A one-dimensional mixture of four Bose gases and one Fermi gas with contact repulsion

Spinless particles fill an infinite line, with ħ = 1, total density 1 and pair potentials λc δ(x − x′). We bound the ground-state energy per particle, E, at λ = 0.02, 0.2, 1 and 2.

Species | Density | Mass | c with A | c with B | c with C | c with D | c with E
A (boson) | 0.4 | 1 | 4 | 3 | 4 | 3 | 0
B (boson) | 0.1 | 2 | 3 | 2 | 2 | 2 | 2
C (boson) | 0.1 | 0.5 | 4 | 2 | 4 | 1 | 0
D (boson) | 0.1 | 2 | 3 | 2 | 1 | 4 | 4
E (fermion) | 0.3 | 1.25 | 0 | 2 | 0 | 4 | –

Bounds on E and e(γ) are rounded outwards (lower ones down, upper ones up). Gaps come from the printed numbers.

A Lieb–Liniger gas of density n, inverse mass μ and coupling g has the energy density μn³e(γ)/2, with γ = g/(μn). Here e rises from γ at weak coupling to π²/3, and is enclosed from its integral equation, at the unrounded γ. The lowest state of any symmetry is bosonic, so this is a lower bound for any set of species that share μ and g. Split H into such pieces, where the μ's of those that hold a species add to at most its 1/mass, and the g's of those that hold a pair to at most its λc. The pieces' energies add to a lower bound. Like fermions never meet, so their coupling counts as ∞.

λ | Piece | n | μ | g | γ | e(γ) ≥ | Energy
0.02 | ABCD | 0.7 | 0.27 | 0.02 | 0.106 | 0.09193 | 0.00426
0.02 | ABC | 0.6 | 0.23 | 0.02 | 0.145 | 0.1228 | 0.00305
0.02 | AC | 0.5 | 0.5 | 0.04 | 0.160 | 0.1344 | 0.00420
0.02 | DE | 0.4 | 0.019 | 0.06 | 7.89 | 2.136 | 0.00130
0.02 | E | 0.3 | 0.781 | ∞ | ∞ | 3.289 | 0.03468
So E ≥ 0.0474. Unused coupling: AB 0.02, AD 0.04, BD 0.02, BE 0.04, DE 0.02.
0.2 | ABCD | 0.7 | 0.28 | 0.2 | 1.02 | 0.6490 | 0.0312
0.2 | ABC | 0.6 | 0.22 | 0.2 | 1.52 | 0.8684 | 0.0206
0.2 | AC | 0.5 | 0.5 | 0.4 | 1.60 | 0.9023 | 0.0282
0.2 | DE | 0.4 | 0.19 | 0.6 | 7.89 | 2.136 | 0.0130
0.2 | E | 0.3 | 0.61 | ∞ | ∞ | 3.289 | 0.0271
So E ≥ 0.120. Unused coupling: AB 0.2, AD 0.4, BD 0.2, BE 0.4, DE 0.2.
1 | ABCD | 0.7 | 0.26 | 1 | 5.49 | 1.846 | 0.0823
1 | ABC | 0.6 | 0.238 | 1 | 7.00 | 2.042 | 0.0525
1 | AC | 0.5 | 0.5 | 2 | 8.00 | 2.146 | 0.0671
1 | DE | 0.4 | 0.238 | 3 | 31.5 | 2.910 | 0.0222
1 | E | 0.3 | 0.562 | ∞ | ∞ | 3.289 | 0.0250
So E ≥ 0.249. Unused coupling: AB 1, AD 2, BD 1, BE 2, DE 1.
2 | ABCD | 0.7 | 0.29 | 2 | 9.85 | 2.300 | 0.1144
2 | ABC | 0.6 | 0.209 | 2 | 15.9 | 2.606 | 0.0588
2 | AC | 0.5 | 0.5 | 3.99 | 16.0 | 2.607 | 0.0815
2 | DE | 0.4 | 0.208 | 5.99 | 72.0 | 3.114 | 0.0207
2 | A | 0.4 | 0.001 | 0.01 | 25.0 | 2.823 | 0.0001
2 | C | 0.1 | 1.001 | 0.01 | 0.0999 | 0.08714 | 0.00004
2 | D | 0.1 | 0.002 | 0.01 | 50.0 | 3.042 | 3×10⁻⁶
2 | E | 0.3 | 0.592 | ∞ | ∞ | 3.289 | 0.0263
So E ≥ 0.301. Unused coupling: AB 2, AC 0.01, AD 4, BD 2, BE 4, DE 2.01.

From above, a group of species shares one Lieb–Liniger wavefunction, with μ averaged over its particles and g over its pairs. Groups that overlap are independent, and add the mean field λc n n′ for each two of their species. Separate domains divide the line; n is then the density inside one, and its energy is weighted by its share.

λ | Group | Domain (share) | n | μ | g | γ | e(γ) ≤ | Energy
0.02 | ABCD | 1 (1) | 0.7 | 1 | 82/1225 | 0.0956 | 0.08368 | 0.01435
0.02 | E | 1 (1) | 0.3 | 0.8 | ∞ | ∞ | 3.290 | 0.03553
Mean field adds 0.00360, so E ≤ 0.0535.
0.2 | AC | 1 (0.82) | 25/41 | 1.2 | 0.8 | 1.09 | 0.6841 | 0.0763
0.2 | E | 1 (0.82) | 15/41 | 0.8 | ∞ | ∞ | 3.290 | 0.0528
0.2 | BD | 2 (0.18) | 10/9 | 0.5 | 0.5 | 0.900 | 0.5893 | 0.0364
So E ≤ 0.166.
1 | A | 1 (0.68) | 10/17 | 1 | 4 | 6.80 | 2.020 | 0.1398
1 | E | 1 (0.68) | 15/34 | 0.8 | ∞ | ∞ | 3.290 | 0.0768
1 | B | 2 (0.1) | 1 | 0.5 | 2 | 4.00 | 1.585 | 0.0396
1 | C | 3 (0.22) | 5/11 | 2 | 4 | 4.40 | 1.664 | 0.0344
1 | D | 3 (0.22) | 5/11 | 0.5 | 4 | 17.6 | 2.661 | 0.0137
Mean field adds 0.0455, so E ≤ 0.350.
2 | AC | 1 (0.78) | 25/39 | 1.2 | 8 | 10.4 | 2.339 | 0.2883
2 | E | 1 (0.78) | 5/13 | 0.8 | ∞ | ∞ | 3.290 | 0.0584
2 | BD | 2 (0.22) | 10/11 | 0.5 | 5 | 11.0 | 2.378 | 0.0983
So E ≤ 0.445.

Method | λ = 0.02 | λ = 0.2 | λ = 1 | λ = 2
E ≥, pieces of one species (0.04 s per λ) | 0.0414 | 0.071 | 0.113 | 0.127
E ≥, pieces of up to two species (0.1 s) | 0.0448 | 0.101 | 0.203 | 0.240
E ≥, pieces of up to three species (0.2 s) | 0.0473 | 0.118 | 0.243 | 0.293
E ≥, pieces of up to four species (0.2 s) | 0.0474 | 0.120 | 0.249 | 0.301
E ≥, pieces of up to five species (0.2 s) | 0.0474 | 0.120 | 0.249 | 0.301
E ≤, all independent | 0.0541 | 0.198 | 0.744 | 1.388
E ≤, one group | 1.5463 | 1.547 | 1.547 | 1.547
E ≤, all apart | 0.1280 | 0.399 | 0.850 | 1.066
E ≤, best grouping | 0.0535 | 0.166 | 0.350 | 0.445
best gap/upper bound | 11% | 28% | 29% | 32%